TM gap above band 9 of a hexagonal photonic crystal of round rods, with plane group p6

Light in the plane of an infinite crystal obeys −∇²E = (2πν)² εE, for the field perpendicular to the plane, where ν is 1 over the vacuum wavelength. The cell is spanned by two unit vectors 120° apart. With centres in fractional coordinates, ε = 12 in discs of radius 0.05 centred at (1/6, 1/2), (1/3, 5/6), (1/2, 1/3), (1/2, 2/3), (2/3, 1/6) and (5/6, 1/2); and ε = 1 elsewhere. Bound max ν₉(k) and min ν₁₀(k) over the Brillouin zone.

Bounds, including that on |k|, are rounded outwards (lower ones down, upper ones up). So are the percentages that bound gap/midgap, which come from the printed bounds on ν.

Wave vectors are listed in the reciprocal basis, so exp(2πi G·r) is periodic for integers G = (h, j), and |G|² = (4/3)[h² + hj + j²]. The discs fill f = 6×π×0.05²/(√3/2) ≈ 0.05441 of the cell. So ε has mean 1.599 and Fourier coefficients 11 × f F S, where F = 2J₁(x)/x at x = 2π|G| × radius, and S is the mean of exp(−2πi G·r) over the centres. These are the first few, with each entry calculated from unrounded values:

G | G² | x | F | S | coefficient
(1, 0) | 4/3 | 0.36 | 0.984 | −0.333 | −0.196
(1, 1) | 4 | 0.63 | 0.951 | 0.167 | 0.095
(2, 0) | 16/3 | 0.73 | 0.936 | 0 | 0
(1, 2) | 28/3 | 0.96 | 0.889 | 0.667 | 0.355
(2, 1) | 28/3 | 0.96 | 0.889 | −0.333 | −0.177
(3, 0) | 12 | 1.09 | 0.859 | −0.333 | −0.171
(2, 2) | 16 | 1.26 | 0.815 | −0.5 | −0.244

Write [g] for a function's matrix in the kept plane waves. Ritz's method, with [ε], gives upper bounds. By Cauchy–Schwarz, multiplication by a positive g is at least the operator that is [1/g]⁻¹ on those waves and 0 on the rest. Apply that to g = c − ε, with a constant c > 12. The omitted waves then decouple and see ε = c. So replacing [ε] by c − [1/g]⁻¹ gives lower bounds, so long as each omitted wave has |k + G|² ≥ cν².

Symmetry and time reversal leave 1/6 of the zone, a triangle with corners Γ = (0, 0), K′ = (2/3, −1/3) and K = (1/3, 1/3). There |k| ≤ 0.667, so c = (least omitted |G| − 0.667)²/1.69², rounded down, serves up to ν = 1.69. Where a coarse search puts the edges:

waves | next G² | c | ν₉ at M = (1/2, 0) | ν₁₀ at M = (1/2, 0) | time
13 | 16/3 | 0.944 | ≤ 1.554, no lower bound | ≤ 1.736, no lower bound | 5 ms
43 | 52/3 | 4.28 | ≤ 1.458, no lower bound | ≤ 1.560, no lower bound | 8 ms
121 | 48 | 13.7 | [1.311, 1.414] | [1.314, 1.538] | 41 ms
349 | 388/3 | 40.1 | [1.3929, 1.3985] | [1.507, 1.522] | 0.5 s

With 349 waves, the symmetry points and corners have:

k | vacuum ν² | ν₉ | ν₁₀
Γ | 0, 4/3 (×6), 4 (×6) | [1.341, 1.348] | [1.528, 1.541]
M = (1/2, 0) | 1/3 (×2), 1 (×2), 7/3 (×4), 3 (×2) | [1.392, 1.399] | [1.507, 1.522]
K′ | 4/9 (×3), 16/9 (×3), 28/9 (×6) | [1.361, 1.368] | [1.549, 1.566]

The quadratic form is convex in k. So on a triangle, the top Ritz value in the centre's nine lowest states is greatest at a corner, and bounds ν₉ from above. Five triangles give ν₉ ≤ 1.427:

corners | its ν there
Γ, (1/3, −1/6), (1/6, 1/6) | 1.372, 1.402, 1.393
(1/6, 1/6), (1/3, −1/6), (1/3, 1/12) | 1.386, 1.398, 1.398
(1/6, 1/6), (1/3, 1/12), K | 1.397, 1.396, 1.405
(1/3, −1/6), (1/2, 0), K | 1.421, 1.411, 1.427
(1/3, −1/6), K′, (1/2, 0) | 1.403, 1.401, 1.420

For ν₁₀, take the lower-bound form, replace it by its tangent in k at the centre, and add a large penalty, of rank nine, on its own nine lowest states there. The least eigenvalue is then at most ν₁₀², and concave in k, so it's least at a corner. Five triangles give ν₁₀ ≥ 1.473:

corners | its ν there
Γ, (1/3, −1/6), (1/6, 1/6) | 1.511, 1.498, 1.501
(1/6, 1/6), (1/3, −1/6), K | 1.514, 1.473, 1.515
(1/3, −1/6), (1/2, 0), (1/3, 1/12) | 1.504, 1.493, 1.505
(1/3, −1/6), K′, (1/2, 0) | 1.498, 1.536, 1.482
(1/3, 1/12), (1/2, 0), K | 1.506, 1.489, 1.534

Now bisect the worst cell repeatedly, each half keeping its parent's bound if that is better.

triangles | max ν₉ ≤ | min ν₁₀ ≥ | gap/midgap ≥ | time
1 + 1 | 1.505 | 1.443 | not proved | 83 ms
5 + 5 | 1.427 | 1.473 | 3.1% | 0.5 s
20 + 20 | 1.404 | 1.500 | 6.6% | 2.0 s
80 + 80 | 1.399 | 1.507 | 7.4% | 8.7 s

So 1.399 < ν < 1.507 has no TM mode. Conversely ν₉ ≥ 1.3929 at M = (1/2, 0) and ν₁₀ ≤ 1.522 there too, which encloses both edges and limits the ratio to 8.9%. Before rounding, the cutoff's uncertainty in those two levels makes up nearly all of the enclosures' combined width. Those two Ritz states hold 25% and 20% of their electric energy where ε = 12.

TE modes fill this gap: band 7 runs from below 1.127 at Γ to above 1.56 at K′.